Exactly solvable pieces for the spin-3/2 Heisenberg model on the rectangular lattice, J = (1, −1/2)

Spins 3/2 sit on the infinite rectangular lattice (a square lattice of coupled chains). Its 2D cell has one site (A), and A(1,0) is A shifted by (1,0) cells. Each cell's two bonds form two symmetry classes:
class 1, J₁ = 1: A–A(1,0) (making chains)
class 2, J₂ = −1/2: A–A(0,1) (making chains)
H = Σ J Sᵢ·Sⱼ counts each bond once, with ħ = 1. Bound the ground-state energy per site, e.

Decimal bounds are rounded outwards (lower ones down, upper ones up). Gaps and percentages come from the printed numbers.

Let cₖ be the mean of ⟨S·S⟩ over class k. The classes have 1 and 1 bonds per site, so e = c₁ − (1/2)c₂. An operator inequality on a small piece, averaged over its symmetry copies, constrains c₁ and c₂ in any state. Minimizing e under such constraints gives a lower bound. A piece's sites are numbered as listed, and a sum of spins shares its letter with its quantum number.

Single bonds allow −15/4 ≤ c₁, c₂ ≤ 9/4, so e ≥ −39/8, with the optimum c = (−15/4, 9/4).

Stars.
(a) On the two-arm star {A, A(1,0), A(−1,0)}, K = S₂+S₃ and T = S₁+K give S₁·K = (1/2)T(T+1) − (1/2)K(K+1) − 15/8, with minimum −6 at (K, T) = (3, 3/2) (next −9/2 at (2, 1/2), then −7/2 at (3, 5/2)). Its two bonds of class 1 give 2c₁ ≥ −6, which the last optimum's −15/2 violates.
By c₂ ≤ 9/4 and (a), e = (1/2)(−c₂) + (1/2)(2c₁) ≥ −9/8 − 3 = −33/8, now at c = (−3, 9/4).

Complete multipartite pieces gain nothing, as c = (−3, 9/4) still satisfies the one inequality kept for these pieces: 2c₁ + 2c₂ ≥ −12, from equal weights on the square {A, A(1,1), A(1,0), A(0,1)} (opposite corners first).

Trial states give upper bounds.
Put A up, reversing with each step along the first axis. Then 1 of 1 and 0 of 1 bonds are antiparallel, so c = (−9/4, 9/4) and e ≤ −27/8 = −3.375.
On each antiparallel bond, with i up and j down, now apply exp(−2iθ SˣᵢSʸⱼ), and write s = sin θ, u = cos θ. These gates commute, and a partner of spin S shortens a site's mean spin by u^(2S). Summing 2S over a site's partners gives m = 6. With g = uᵐ⁻¹, a gated bond's ⟨S·S⟩ is multiplied by gᵢgⱼ + s(gᵢ + gⱼ), and any other's by u^(2S) for each partner that its ends don't share:
  c₁ = −(9/4)u¹⁰ − (9/2)su⁵
  c₂ = (9/4)u¹²
At s = 0.12, c ≈ (−2.6134, 2.0625) and e ≤ −3.6446.

Each row keeps the pieces above it, except in the last column. Gaps run from the exact fractions above to the −3.6446 of the gated state, relative to its magnitude.
pieces added | inequalities kept for these pieces (the strongest for each left side) | e ≥ | gap | e ≥ from these and single bonds
single bonds | 4 | −4.8750 | 34% | −4.8750
stars | 5 | −4.1250 | 13% | −4.1250
complete multipartite pieces | 1 | −4.1250 | 13% | −4.8750
Of the inequalities kept in all rows together, four aren't printed above, as no bound in the table needs them.

So −4.1250 ≤ e ≤ −3.6446. The gated state leaves slack 0.1875 in c₂ ≤ 9/4 and 0.7732 in (a). Multiplied by 1/2 and 1/2, that is 20% and 80% of the gap of 0.4804. With e ≤ −3.6446, single bonds and the lettered inequalities force −3.000 ≤ c₁ ≤ −2.519; c₂ ≥ 1.289. Separable pairs have c₁ ≥ −9/4, so there are entangled bonds in class 1.